Delsarte–Yudin bounds for 118 particles on the sphere S³ with the long-range repulsion −√r

N = 118 classical particles lie on the unit sphere in ℝ⁴, and r is the chord between two. The energy E sums −√r over all 6903 pairs, and E₀ is its minimum.

Bounds are rounded outwards (lower ones down, upper ones up). Gaps come from the printed bounds, and shares of the gap are rounded so that they add up.

With t = x·y = 1 − r²/2, a pair has f(t) = −(2 − 2t)^(1/4). The zonal polynomials of S³ are P₁ = t, P₂ = (4t² − 1)/3, P₃ = 2t³ − t, P₄ = (16t⁴ − 12t² + 1)/5, P₅ = (16t⁵ − 16t³ + 3t)/3, P₆ = (64t⁶ − 80t⁴ + 24t² − 1)/7, P₇ = 16t⁷ − 24t⁵ + 10t³ − t, … By the addition theorem, each structure factor S_k = 1 + (1/59) Σ_pairs P_k(t) is a sum of squares. For h = Σ c_k P_k,
E = 6962 c₀ − 59 h(1) + Σ_pairs (f − h) + 59 Σ_(k≥1) c_k S_k,
so E₀ ≥ 6962 c₀ − 59 h(1) if h ≤ f and c₁, c₂, … ≥ 0.

Where should h touch f? The uniform moments are ⟨t^j⟩ = 0, 1/4, 0, 1/8, 0, 5/64, 0, 7/128, 0, … If S₁ to S_m vanished, a particle's 117 partners would have Σ t^j = 118⟨t^j⟩ − 1 = −1, 57/2, −1, 55/4, −1, 263/32, −1, 349/64, −1, … up to j = m. Rule m, the Gauss or Radau quadrature for these sums, puts w partners at each root t of a polynomial. As f's derivatives are nonnegative, its Hermite interpolant there is an h ≤ f. Each has c_k ≥ 0, and proves E₀ ≥ 59 Σ w f. The last column is the rule's own 1 + Σ w P_(m+1)(t), which no real configuration can make negative. The table skips some m, and its entries are calculated from the unrounded t and w.
m | polynomial | t (w) | f(t) | lower bound | S_(m+1)
1 | 117t + 1 | −0.009 (117) | −1.192 | −8227 | −38
2 | (t + 1)(232t − 55) | −1 (23.23), 0.237 (93.77) | −1.414, −1.111 | −8088 | −42
3 | 226t² + 6t − 55 | −0.507 (57.94), 0.480 (59.06) | −1.318, −1.010 | −8022.6 | −22
4 | (t + 1)(330t² − 98t − 55) | −1 (8.23), −0.286 (64.66), 0.583 (44.11) | −1.414, −1.266, −0.9557 | −8005.0 | −23
7 | 704t⁴ + 80t³ − 498t² − 30t + 39 | −0.815 (15.57), −0.331 (41.07), 0.270 (42.12), 0.762 (18.25) | −1.380, −1.277, −1.099, −0.8302 | −7988.26 | −9.4
9 | 336t⁵ + 80t⁴ − 304t³ − 48t² + 51t + 3 | −0.874 (8.97), −0.530 (27.22), −0.057 (37.35), 0.424 (30.23), 0.799 (13.23) | −1.391, −1.323, −1.206, −1.036, −0.7965 | −7986.899 | −4.6
10 | (t + 1)(1536t⁵ − 80t⁴ − 1280t³ + 48t² + 192t − 3) | −1 (1.1), −0.793 (13.4), −0.431 (28.38), 0.016 (34.46), 0.456 (27.24), 0.804 (12.43) | −1.414, −1.376, −1.301, −1.185, −1.021, −0.7910 | −7986.7746 | −1.4
11 | 864t⁶ + 672t⁵ − 800t⁴ − 560t³ + 156t² + 84t − 3 | −0.943 (3.07), −0.741 (14.18), −0.395 (27.61), 0.034 (33.25), 0.462 (26.57), 0.805 (12.3) | −1.404, −1.366, −1.292, −1.179, −1.019, −0.7901 | −7986.7604 | 7.4
At m = 12, the rule has a root outside (−1, 1). Rule 11 has S₁₃ = 6.8, S₁₄ = −6.2, S₁₅ = −1.0, S₁₆ = 2.0, S₁₇ = 0.11.

For an explicit h of degree 7, round the nodes to −0.8, −0.8, −0.35, −0.35, 0.25, 0.25, 0.75, 0.75 (doubled where h is tangent). Calculated unrounded and shown to 6 decimals, f's divided differences are
order 0: −1.377449, −1.377449, −1.281861, −1.281861, −1.106682, −1.106682, −0.840896, −0.840896
order 1: 0.191312, 0.212418, 0.237382, 0.291965, 0.368894, 0.531571, 0.840896
order 2: 0.046902, 0.055474, 0.090972, 0.128215, 0.325354, 0.618651
order 3: 0.019048, 0.033808, 0.06207, 0.179218, 0.586593
order 4: 0.014057, 0.026916, 0.106498, 0.370342
order 5: 0.012247, 0.051343, 0.239858
order 6: 0.025223, 0.121623
order 7: 0.062193
h = −1.377449 + 0.191312(t + 0.8) + 0.046902(t + 0.8)² + 0.019048(t + 0.8)²(t + 0.35) + 0.014057(t + 0.8)²(t + 0.35)² + 0.012247(t + 0.8)²(t + 0.35)²(t − 0.25) + 0.025223(t + 0.8)²(t + 0.35)²(t − 0.25)² + 0.062193(t + 0.8)²(t + 0.35)²(t − 0.25)²(t − 0.75)
= −1.189358 + 0.297537t + 0.115395t² + 0.062848t³ + 0.012586t⁴ + 0.023131t⁵ + 0.090526t⁶ + 0.062193t⁷
= −1.151864 + 0.349794 P₁ + 0.131817 P₂ + 0.070199 P₃ + 0.039295 P₄ + 0.021829 P₅ + 0.009901 P₆ + 0.003887 P₇.
Here f − h = (t + 0.8)²(t + 0.35)²(t − 0.25)²(t − 0.75)² f⁽⁸⁾(ξ)/40320 ≥ 0, h(1) = −0.52514 and E₀ ≥ −7988.3.

Rule 11 violates S₁₄ ≥ 0. Linear programs go further, with h ≤ f proved in interval arithmetic.
degree | k > 11 held at S_k ≈ 0 | nearest shells t (w) with w ≥ 0.01, uncertified | lower bound | next S_k ≤ −0.002 (k ≤ 32) | seconds
14 | 14 | 0.047 (31.71), 0.464 (26.23), 0.805 (12.26) | −7986.7570 | S₁₅ = −5.2 | 0.08
15 | 14, 15 | 0.103 (22.48), 0.47 (25.26), 0.806 (12.19) | −7986.7514 | S₁₆ = −3.2 | 0.1
16 | 14, 15, 16 | 0.217 (12.91), 0.483 (22.94), 0.807 (12.05) | −7986.7411 | S₁₇ = −1.9 | 0.09
17 | 13, 14, 15, 16, 17 | 0.291 (12.02), 0.495 (20.29), 0.807 (11.95) | −7986.7355 | S₁₈ = −0.61 | 0.1
32 | 13, 14, 15, 16, 17, 18, 21, 22, 25, 26, 27, 28 | 0.307 (12.19), 0.498 (19.48), 0.807 (11.93) | −7986.7342 | – | 0.2

The best of 427 numerical descents has, numerically, 22 kinds of site, with t from −1 to 0.849. Its verified energy gives −7986.7342 ≤ E₀ ≤ −7986.6894. Random positions average −7942.72, so the correlation energy (the amount that the upper bound saves) is 43.97. Relative to the correlation energy, the gap is 547% at degree 1, 230% at 2, 82% at 3, 42% at 4, 3.6% at 7, 0.48% at 9, 0.19% at 10, 0.16% at 11, 0.15% at 14, 0.14% at 15, 0.12% at 16, 0.10% at 17 and 0.10% at 32.

Of the remaining gap of 0.0448, Σ (f − h) supplies 25.7% (all shares are uncertified, and from unrounded values). Here the trial's pairs are assigned to the relaxed optimum's nearest shell in t, for the first 7 of 12:
r | partners, relaxed | partners, trial | share of gap
0.621 | 11.9 | 11.88 | 22.1%
1.002 | 19.5 | 19.63 | 3.3%
1.177 | 12.2 | 12.05 | 0.2%
1.415 | 28.6 | 28.51 | 0.1%
1.498 | 0.91 | 0.97 | under 0.1%
1.619 | 11.7 | 11.69 | under 0.1%
1.733 | 18.9 | 19.12 | under 0.1%
The S_k supply 74.3%, with 25.5% from those that the next table leaves out. Forbidding P_k at degree 32 adds the last column to the relative gap. A 0 means zero within the solvers' tolerance.
k | c_k | relaxed S_k | trial S_k | share of gap | loss
1 | 0.352 | 0 | 3.6×10⁻⁹ | under 0.1% | 2700%
2 | 0.136 | 0 | 4.5×10⁻⁶ | 0.1% | 448%
8 | 0.00488 | 0 | 0.024 | 15.7% | 3.2%
9 | 0.00197 | 0 | 0.070 | 18.1% | 1.1%
10 | 0.000509 | 0 | 0.15 | 9.9% | 0.15%
11 | 0 | 0.58 | 0.30 | 0% | 0
12 | 0 | 8.6 | 8.4 | 0% | 0
13 | 0.000165 | 0 | 0.11 | 2.4% | 0.0054%
14 | 0.000286 | 0 | 0.069 | 2.6% | 0.042%

No slack term can exceed the gap, so a ground state has every r ≥ 0.26 (by interval bounds on the last f − h; the trial's least is 0.550) and S₁ ≤ 0.0448/(59c₁) ≤ 0.0022, or |Σx| ≤ 0.51.